Smearing bounds for a quantum plasma of three species

Point charges Z fill space on a rigid background of charge density −3/(4πr_s³), with Coulomb forces, in Hartree units. We bound the ground-state energy per particle, ε, at r_s = 0.03, 0.4, 1 and 15.

Species | Fixed share | Z | Mass | Statistics
A | 0.3 | 1 | 1 | Fermi, two flavours
B | 0.6 | 3 | 5 | Bose
C | 0.1 | 4 | 8 | Fermi, one flavour

Bounds are rounded outwards (lower ones down, upper ones up) unless marked "about", and each species' trial energy is rounded up. Gaps come from the printed numbers.

Following Lieb and Narnhofer, smear each charge over a radius R, with a share Q(y) of it within yR. By Newton's theorem that lowers the repulsion, and with the self-energies Z²α/R added the electrostatic energy is positive. Here α = (1 + ∫₀¹Q²/y² dy)/2. The background costs ZβR²/(2r_s³) more, with β = ∫₀¹y² dQ. The best R = r_s∛(Zα/β) bounds the potential energy by −cZ^(5/3)/r_s, where c = (3/2)∛(α²β).

(a) The density ∝ (1 + 4y²)(1 − y²)²/y has Q = (3/2)y² + (3/2)y⁴ − (7/2)y⁶ + (3/2)y⁸, so Q²/y² = (9/4)y² + (9/2)y⁴ − (33/4)y⁶ − 6y⁸ + (67/4)y¹⁰ − (21/2)y¹² + (9/4)y¹⁴. Then 2α = 1 + 3/4 + 9/10 − 33/28 − 2/3 + 67/44 − 21/26 + 3/20 = 25072/15015, and β = 3/4 + 1 − 21/8 + 6/5 = 13/40. So ∛(α/β) = 1.370 and c ≤ 0.9145.

(b) The density ∝ y(1 + 2y³) has Q = (7/15)y⁴ + (8/15)y⁷, so Q²/y² = (49/225)y⁶ + (112/225)y⁹ + (64/225)y¹². Then 2α = 1 + 7/225 + 56/1125 + 64/2925 = 1792/1625, and β = 14/45 + 56/135 = 98/135. So ∛(α/β) = 0.9124 and c ≤ 0.9065.

(c) The density ∝ (1 + 5y)(1 − y³)/y has Q = (15/34)y² + (25/17)y³ − (3/17)y⁵ − (25/34)y⁶, so Q²/y² = (225/1156)y² + (375/289)y³ + (625/289)y⁴ − (45/289)y⁵ − (675/578)y⁶ − (625/289)y⁷ + (9/289)y⁸ + (75/289)y⁹ + (625/1156)y¹⁰. Then 2α = 1 + 75/1156 + 375/1156 + 125/289 − 15/578 − 675/4046 − 625/2312 + 1/289 + 15/578 + 625/12716 = 255865/178024, and β = 15/68 + 15/17 − 15/119 − 75/136 = 405/952. So ∛(α/β) = 1.191 and c ≤ 0.9052.

The uniform ball has α = β = 3/5 and c = 9/10, the best of these. Here ⟨Z^(5/3)⟩ = 0.3 + 0.6 × 6.2403 + 0.1 × 10.079 = 5.0521, which one radius for all would raise to ∛(⟨Z²⟩²⟨Z⟩) = ∛(7.3² × 2.5) = 5.1073. Ideal Fermi seas bound the kinetic energy by (0.3 × 0.26882 + 0.1 × 0.025644)/r_s² = 0.083210/r_s². From above, fermions take the best of a Fermi sea, a polarized one and a polarized determinant of Gaussians on a bcc lattice while bosons take a Bogoliubov state or a bcc crystal of Gaussians. The species are either mixed but independent, or apart in neutral domains, and the table has each one's energy per particle.

r_s | 0.03 | 0.4 | 1 | 15
ε ≥, uniform balls of one radius | −60.8 | −10.98 | −4.514 | −0.3061
ε ≥, (a) | −61.6 | −11.04 | −4.537 | −0.3077
ε ≥, (b) | −60.3 | −10.93 | −4.497 | −0.3050
ε ≥, (c) | −60.0 | −10.92 | −4.490 | −0.3046
ε ≥, uniform balls with R ∝ ∛Z | −59.2 | −10.85 | −4.464 | −0.3028
A mixed | 291.2 (sea) | 1.12 (sea) | 0.043 (sea) | −0.0205 (crystal)
B mixed | −59.0 (Bogoliubov) | −8.62 (crystal) | −4.023 (crystal) | −0.3170 (crystal)
C mixed | −82.4 (crystal) | −10.57 (crystal) | −4.478 (crystal) | −0.3185 (crystal)
ε ≤, mixed | 43.8 | −5.89 | −2.848 | −0.2282
A apart | 1212.5 (sea) | 5.77 (sea) | 0.647 (sea) | −0.0340 (crystal)
B apart | −65.3 (Bogoliubov) | −9.37 (crystal) | −4.428 (crystal) | −0.3527 (crystal)
C apart | −97.2 (sea) | −18.37 (crystal) | −7.969 (crystal) | −0.5833 (crystal)
ε ≤, apart | 314.9 | −5.72 | −3.259 | −0.2801
best gap/(0.9⟨Z^(5/3)⟩/r_s) | 68% | 44% | 27% | 7.5%

With each species in its own neutral domain, the kinetic bound becomes about 0.34019/r_s², so ε ≥ 226.4 at r_s = 0.03. That exceeds the upper bound, so there they don't separate in that way.